Density-matrix bounds for PNO as the P–N bond stretches, (6e, 6o)

The model geometry is linear, with these bond lengths in Å: N–O 1.18; P–N 1.52. From there P–N is set to r = 1.3, 1.52, 1.8, 2.2, 2.6, 3 and 3.8 Å, the pieces moving rigidly. At each point H is the Coulomb Hamiltonian of 6 electrons in the 6 natural orbitals of a ¹A₁ CASSCF/cc-pVDZ solution, with 12 inner orbitals (8 a₁, 2 b₁, 2 b₂) kept full. This finite model is defined by its integrals in double precision, and its lower bounds say nothing about the continuum.

Orbitals at 1.52 Å (C2v labels; main atomic weights):
1 (a₁): σ(P–N); P 3p 35%, N 2s 32%, N 2p 30%
2 (b₁), 3 (b₂): π(P–N); P 3p 53%, N 2p 41%
4 (b₁), 5 (b₂): π*(N–O, P–N); P 3p 45%, N 2p 39%
6 (a₁): σ*(P–N); P 3p 54%, N 2s 22%

E(r) is H's lowest singlet eigenvalue, in millihartree (mEh) from −469.947 hartree. The correlation energy will mean its depth below the restricted Hartree–Fock solution of H that is reached from Φ, the closed-shell determinant of these orbitals with most weight in that state. How do the lower bounds hold up along this path, and do MP2 or coupled cluster fall below them?

Energy bounds are rounded outwards (lower ones down, upper ones up), and MP2, CCSD and CCSD(T) energies towards E. The bounds' gaps, and the percentages that follow, come from the printed numbers.

⟨H⟩ is linear in the one- and two-electron density matrices (the moments), so its minimum under conditions that every state obeys is a lower bound, here certified in interval arithmetic. The minimizing moments are called the optimum. With annihilators a, occupations n = a†a and their total N, ⟨B†B⟩ ≥ 0 for any linear combination B of monomials aa (D), a†a† (Q) or a†a (G). For aaa (T1) or a†aa (T2), the three-electron terms cancel in ⟨B†B + BB†⟩ ≥ 0. The moments are spin-invariant, and obey the sum rules ⟨X(N − 6)⟩ = ⟨XS_z⟩ = 0 for X = 1 or a†a.

Full CI gives the trial state Ψ (¹A₁), which is numerically exact, so the gaps below are the lower bounds' own slack.
r | natural occupations | weight of Φ | correlation energy | E ≤
1.3 Å | 1.98 1.95 1.95 0.05 0.05 0.02 | 0.95 | 93.4 | −27.456
1.52 Å | 1.98 1.92 1.92 0.08 0.08 0.02 | 0.91 | 115 | −115.101
1.8 Å | 1.96 1.85 1.85 0.15 0.15 0.04 | 0.84 | 142 | −76.59
2.2 Å | 1.94 1.76 1.76 0.24 0.24 0.06 | 0.75 | 149 | 8.86
2.6 Å | 1.98 1.53 1.53 0.37 0.37 0.22 | 0.49 | 150 | 54.21
3 Å | 1.98 1.32 1.13 0.87 0.68 0.02 | 0.37 | 183 | 52.815
3.8 Å | 1.98 1.03 1.03 0.97 0.97 0.02 | 0.26 | 220 | 49.426

Lower bounds, with each gap as a share of the correlation energy:
r | DQ | DQG | DQG+T1 | DQG+T1+T2
1.3 Å | −448 (450%) | −31.74 (4.6%) | −29.66 (2.4%) | −27.915 (0.49%)
1.52 Å | −658 (472%) | −121.59 (5.6%) | −118.74 (3.2%) | −116.099 (0.87%)
1.8 Å | −803 (512%) | −88.03 (8.1%) | −83.44 (4.8%) | −78.89 (1.6%)
2.2 Å | −953 (646%) | −10.68 (13%) | −4.49 (9.0%) | 3.44 (3.6%)
2.6 Å | −1134 (792%) | 37.71 (11%) | 42.29 (7.9%) | 49.81 (2.9%)
3 Å | −1214 (692%) | 49.12 (2.0%) | 52.320 (0.27%) | 52.706 (0.060%)
3.8 Å | −1415 (666%) | 47.42 (0.91%) | 49.339 (0.040%) | 49.410 (0.0073%)
mean seconds | 0.04 | 0.07 | 0.1 | 0.4

Next is the DQG optimum, uncertified. An eigenvalue is the least value of a condition's mean square over B with coefficients of norm 1 (– if above −10⁻⁵). At 2.6 Å, 3 Å and 3.8 Å another singlet is so close that the optimum may resemble a mixture of states.
r | DQG gap | largest difference from Ψ's occupations | T1 eigenvalue | T2 eigenvalue | gap closed by T1
1.3 Å | 4.284 | 0.0037 | −0.0043 | −0.0060 | 49%
1.52 Å | 6.489 | 0.0095 | −0.0074 | −0.011 | 44%
1.8 Å | 11.44 | 0.025 | −0.013 | −0.021 | 40%
2.2 Å | 19.54 | 0.052 | −0.020 | −0.031 | 32%
2.6 Å | 16.50 | 0.023 | −0.041 | −0.058 | 28%
3 Å | 3.695 | 0.040 | −0.057 | −0.084 | 87%
3.8 Å | 2.006 | 0.0057 | −0.099 | −0.15 | 96%

At 1.52 Å, Ψ has the leading weights |222000⟩ 0.914, |211110⟩ 0.024, |202200⟩ 0.020 (digits are occupations of that point's natural orbitals, in order). The DQG optimum violates T1, for example on orbitals 1 [σ(P–N)], 2, 3 [π(P–N)], 4, 5 [π*(N–O, P–N)] and 6 [σ*(P–N)]. Take B₁ = a₅↓a₅↑a₂↑, B₂ = a₅↑a₄↑a₃↓ and B₃ = a₆↑a₄↑a₁↓, with {B₁†, B₃} = 0 (braces are anticommutators).
rounded mean of | Ψ | DQG
{B₁†, B₁} = n₂↑n₅↑n₅↓ + (1−n₂↑)(1−n₅↑)(1−n₅↓) = 1 − n₂↑ − n₅↑ − n₅↓ + n₂↑n₅↑ + n₂↑n₅↓ + n₅↑n₅↓ | 0.0447 | 0.0489
{B₂†, B₂} = n₃↓n₄↑n₅↑ + (1−n₃↓)(1−n₄↑)(1−n₅↑) | 0.0097 | 0.0062
{B₃†, B₃} = n₁↓n₄↑n₆↑ + (1−n₁↓)(1−n₄↑)(1−n₆↑) | 0.0061 | 0.0051
{B₁†, B₂} = −[n₅↑ + (1−n₅↑)]a†₂↑a†₅↓a₄↑a₃↓ = −a†₂↑a†₅↓a₄↑a₃↓ | 0.0182 | 0.0186
{B₂†, B₃} = [n₄↑ + (1−n₄↑)]a†₃↓a†₅↑a₆↑a₁↓ = a†₃↓a†₅↑a₆↑a₁↓ | 0.0022 | 0.0047
For B = B₁ − 2B₂ + B₃, the last column gives ⟨B†B + BB†⟩ = 0.0489 + 4×0.0062 + 0.0051 − 4×0.0186 − 4×0.0047 = −0.0144, against 0.0080 in Ψ. Alone, this 3×3 block gives E ≥ −121.32, closing 4.2% of the gap.

That optimum also violates T2, for example on orbitals 2, 3 [π(P–N)] and 4, 5 [π*(N–O, P–N)]. Take B₁ = a†₅↓a₄↑a₃↑ and B₂ = a†₃↓a₃↑a₂↑.
rounded mean of | Ψ | DQG
{B₁†, B₁} = n₃↑n₄↑(1−n₅↓) + (1−n₃↑)(1−n₄↑)n₅↓ = n₅↓ + n₃↑n₄↑ − n₃↑n₅↓ − n₄↑n₅↓ | 0.0447 | 0.0485
{B₂†, B₂} = n₂↑n₃↑(1−n₃↓) + (1−n₂↑)(1−n₃↑)n₃↓ | 0.0097 | 0.0055
{B₁†, B₂} = −[n₃↑ + (1−n₃↑)]a†₃↓a†₄↑a₅↓a₂↑ = −a†₃↓a†₄↑a₅↓a₂↑ | 0.0182 | 0.0186
In the last column the cross term's size exceeds the Cauchy–Schwarz limit √(0.0485×0.0055) = 0.0163. For B = B₁ − 3B₂, ⟨B†B + BB†⟩ = 0.0485 + 9×0.0055 − 6×0.0186 = −0.0136, against 0.0228 in Ψ. Alone, this 2×2 block gives E ≥ −121.53, closing 0.9% of the gap.

At 2.2 Å, where the DQG gap is largest in mEh, Ψ has the leading weights |222000⟩ 0.754, |202200⟩ 0.058, |220020⟩ 0.058. The DQG optimum violates T1, for example on orbitals 2, 3 [π(P–N)], 5 [π*(N–O, P–N)] and 6 [σ*(P–N)]. Take B₁ = a₆↓a₅↑a₂↑ and B₂ = a₆↓a₃↑a₂↑.
rounded mean of | Ψ | DQG
{B₁†, B₁} = n₂↑n₅↑n₆↓ + (1−n₂↑)(1−n₅↑)(1−n₆↓) = 1 − n₂↑ − n₅↑ − n₆↓ + n₂↑n₅↑ + n₂↑n₆↓ + n₅↑n₆↓ | 0.093 | 0.119
{B₂†, B₂} = n₂↑n₃↑n₆↓ + (1−n₂↑)(1−n₃↑)(1−n₆↓) | 0.020 | 0.003
{B₁†, B₂} = [n₂↑n₆↓ − (1−n₂↑)(1−n₆↓)]a†₅↑a₃↑ = −(1 − n₂↑ − n₆↓)a†₅↑a₃↑ | 0.017 | 0.032
In the last column the cross term's size exceeds the Cauchy–Schwarz limit √(0.119×0.003) = 0.019. For B = B₁ − 3B₂, ⟨B†B + BB†⟩ = 0.119 + 9×0.003 − 6×0.032 = −0.046, against 0.171 in Ψ. Alone, this 2×2 block gives E ≥ −10.61, closing 0.4% of the gap.

That optimum also violates T2, for example on orbitals 2 [π(P–N)], 4, 5 [π*(N–O, P–N)] and 6 [σ*(P–N)]. Take B₁ = a†₆↓a₅↑a₂↑ and B₂ = a†₆↓a₅↑a₄↑.
rounded mean of | Ψ | DQG
{B₁†, B₁} = n₂↑n₅↑(1−n₆↓) + (1−n₂↑)(1−n₅↑)n₆↓ = n₆↓ + n₂↑n₅↑ − n₂↑n₆↓ − n₅↑n₆↓ | 0.093 | 0.121
{B₂†, B₂} = n₄↑n₅↑(1−n₆↓) + (1−n₄↑)(1−n₅↑)n₆↓ | 0.020 | 0.003
{B₁†, B₂} = [n₅↑(1−n₆↓) − (1−n₅↑)n₆↓]a†₂↑a₄↑ = (n₅↑ − n₆↓)a†₂↑a₄↑ | 0.017 | 0.032
In the last column the cross term's size exceeds the Cauchy–Schwarz limit √(0.121×0.003) = 0.019. For B = B₁ − 3B₂, ⟨B†B + BB†⟩ = 0.121 + 9×0.003 − 6×0.032 = −0.044, against 0.171 in Ψ. Alone, this 2×2 block gives E ≥ −10.65, closing 0.2% of the gap.

At 3.8 Å, Ψ has the leading weights |222000⟩ 0.264, |220200⟩ 0.248, |202020⟩ 0.246. The DQG optimum violates T1, for example on orbitals 2 [P 3pπ], 3 [mixed π] and 5 [P 3pσ]. Take B₁ = a₅↑a₃↓a₃↑ and B₂ = a₅↑a₂↓a₂↑.
rounded mean of | Ψ | DQG
{B₁†, B₁} = n₃↑n₃↓n₅↑ + (1−n₃↑)(1−n₃↓)(1−n₅↑) = 1 − n₃↑ − n₃↓ − n₅↑ + n₃↑n₃↓ + n₃↑n₅↑ + n₃↓n₅↑ | 0.499 | 0.399
{B₂†, B₂} = n₂↑n₂↓n₅↑ + (1−n₂↑)(1−n₂↓)(1−n₅↑) | 0.000 | 0.011
{B₁†, B₂} = [n₅↑ + (1−n₅↑)]a†₃↑a†₃↓a₂↓a₂↑ = a†₃↑a†₃↓a₂↓a₂↑ | 0.000 | 0.210
In the last column the cross term's size exceeds the Cauchy–Schwarz limit √(0.399×0.011) = 0.066. For B = B₁ − 2B₂, ⟨B†B + BB†⟩ = 0.399 + 4×0.011 − 4×0.210 = −0.397, against 0.499 in Ψ. Alone, this 2×2 block gives E ≥ 47.432, closing 0.6% of the gap.

MP2, CCSD (iterated from the CISD amplitudes) and CCSD(T) are floating-point values for the same H, on the restricted Hartree–Fock solution that Φ relaxes to. A ? means that the printed bounds do not decide. Unmarked values lie above E.
r | HOMO–LUMO gap (hartree) | MP2 | CCSD | CCSD(T)
1.3 Å | 0.81 | −23.1 | −26.51 | −26.67
1.52 Å | 0.59 | −113.56 | −112.7 | −113.34
1.8 Å | 0.41 | −78.40 ? | −69.8 | −73.4
2.2 Å | 0.29 | 68.2 | 20.6 | 9.35
2.6 Å | 0.22 | 124.6 | 61.9 | 61.5
3 Å | 0.18 | 137.6 | 53.48 | 53.15
3.8 Å | 0.13 | 122.6 | 49.602 | 49.423 ?
None of the values shown falls below a lower bound.

One point's lower bound and another's upper bound enclose E(3.8 Å) − E(1.52 Å), which the trial energies put at 164.527.
conditions | at least | at most | width over that
DQG | 47.42 − (−115.101) = 162.521 | 49.426 − (−121.59) = 171.016 | 5.2%
DQG+T1 | 49.339 − (−115.101) = 164.44 | 49.426 − (−118.74) = 168.166 | 2.3%
DQG+T1+T2 | 49.410 − (−115.101) = 164.511 | 49.426 − (−116.099) = 165.525 | 0.62%
DQG proves that 1.52 Å is the lowest of these points in this orbital space, whereas DQ cannot rule out 1.3 Å, 1.8 Å, 2.2 Å, 2.6 Å, 3 Å or 3.8 Å.